The ground-state spin of Mn₇ as a centred wheel with 6 spokes

Sites 1…6 are Mn³⁺ (s = 2); site 7 is Mn²⁺ (s = 5/2). H = Σ J Sᵢ·Sⱼ over 12 bonds (model values, cm⁻¹):
J = 10 on 1–2, 1–6, 1–7, 2–3, 2–7, 3–4, 3–7, 4–5, 4–7, 5–6, 5–7, 6–7
Without diagonalizing, which total spin from 1/2 to 29/2 has the least energy E(S)? M is the total Sᶻ.

Bounds are rounded outwards (lower ones down, upper ones up). Differences and the percentage come from the printed bounds.

Lieb–Mattis fails on the loop 1–2–7–1, with its 3 antiferromagnetic bonds. A best collinear state turns 2, 4, 6 down and frustrates 1–7, 3–7, 5–7, for an energy −540 + 2×150 = −240 and |M| = 5/2.

S(A) sums the spins on the sites A, and a ⊗ b → c gives the sizes of two spins and of their sum. In a coupled state Sᵢ acts as gᵢS(A) (projection theorem), with g = 1 at first. Joining A to B adds the energy K times the product S(A)·S(B), where K = Σ J gᵢgⱼ over the bonds between them:
  Align S(1,3,5) to 6: g = 1/3.
  Align S(2,4,6) to 6: g = 1/3.
  S(1,3,5) with S(2,4,6), 6 ⊗ 6 → 3: product (12 − 42 − 42)/2 = −36, K = 6×10×(1/3)×(1/3) = 20/3, energy −240; g scales by 1/2 and 1/2.
  S(1…6) with S₇, 3 ⊗ 5/2 → 1/2: product (0.75 − 12 − 8.75)/2 = −10, K = 6×10×(1/6) = 10, energy −100.
So min E ≤ −240 − 100 = −340, with S = 1/2. A matrix-product state certifies E(1/2) ≤ −349.85. Any sector with a lower bound above that is out.

Split H − 45M into solvable pieces, whose minima add up to a lower bound. M′ is a piece's own M:
  5 S₁·S₂ − 15M′ is least at 2 ⊗ 2 → 2: 5×(−3) − 15×2 = −45; likewise S₁·S₆, S₂·S₃, S₃·S₄, S₄·S₅ and S₅·S₆
  2.5 S(1,2,7)² − 7.5M′ is least at spin 1/2: 2.5×0.75 − 7.5×(1/2) = −1.875; likewise S(1,6,7)², S(2,3,7)², S(3,4,7)², S(4,5,7)² and S(5,6,7)²
Bonds in several pieces get their full J: 2×5 = 10 on 1–2, 1–7 (and bonds equivalent by symmetry). The pieces' fields total 2×15 + 2×7.5 = 45 on 1…6; 6×7.5 = 45 on 7. Subtract the squares' s(s+1) terms, 311.25. The sum is −6×45 − 6×1.875 − 311.25 = −592.5, so at M = S, E(S) ≥ −592.5 + 45S. That reaches −349.85 at S ≈ 5.39, and excludes S ≥ 11/2.

A moment bound minimizes ⟨H⟩ requiring only ⟨O†O⟩ ≥ 0 for spin polynomials O of a given degree (at degree 3, scalars and vectors on connected sites), and that S² acts as S(S+1) in the moments used. Optimality adds two facts about a sector's lowest state: ⟨[H, Sᵢ·Sⱼ×Sₖ]⟩ = 0, and ⟨[O, [H, O]]⟩ ≥ 0 for O = Σ c Sᵢ·Sⱼ. Certified bounds on E(S) (costs are for S = 1/2), with a dash where one wasn't run:
S | multiplets | degree 1 (4 moments, <0.1 s) ≥ | degree 2 (34, <0.1 s) ≥ | + optimality (34, 0.2 s) ≥ | + degree 3 (155, 1 s) ≥ | trial ≤
1/2 | 555 | −424.38 | −351.53 | −351.16 | −350.68 | −349.85
3/2 | 1020 | −424.93 | −349.21 | −348.74 | −347.27 | −347.07
5/2 | 1325 | −418.34 | −340.02 | – | – | –
7/2 | 1440 | −404.97 | −323.99 | – | – | –
9/2 | 1380 | −384.89 | −301.13 | – | – | –
At S = 1/2 the degree 3 minimization didn't converge, so that bound holds but may be needlessly low.
The spins not listed are already excluded.

Degree 1 removes none; degree 2 removes S = 3/2 to 9/2. E(1/2) is enclosed to 0.83 cm⁻¹ (0.24% of 349.85). So the ground state has S = 1/2, and not the collinear 5/2. The lowest level of another spin lies between −347.27 + 349.85 = 2.58 and −347.07 + 350.68 = 3.61 cm⁻¹ higher.

Uncertified, symmetrized ⟨Sᵢ·Sⱼ⟩ at S = 1/2 in the last relaxation (trial state in brackets), for one bond of each symmetry class: −4.17 (−4.16) on 1–2, −1.67 (−1.67) on 1–7.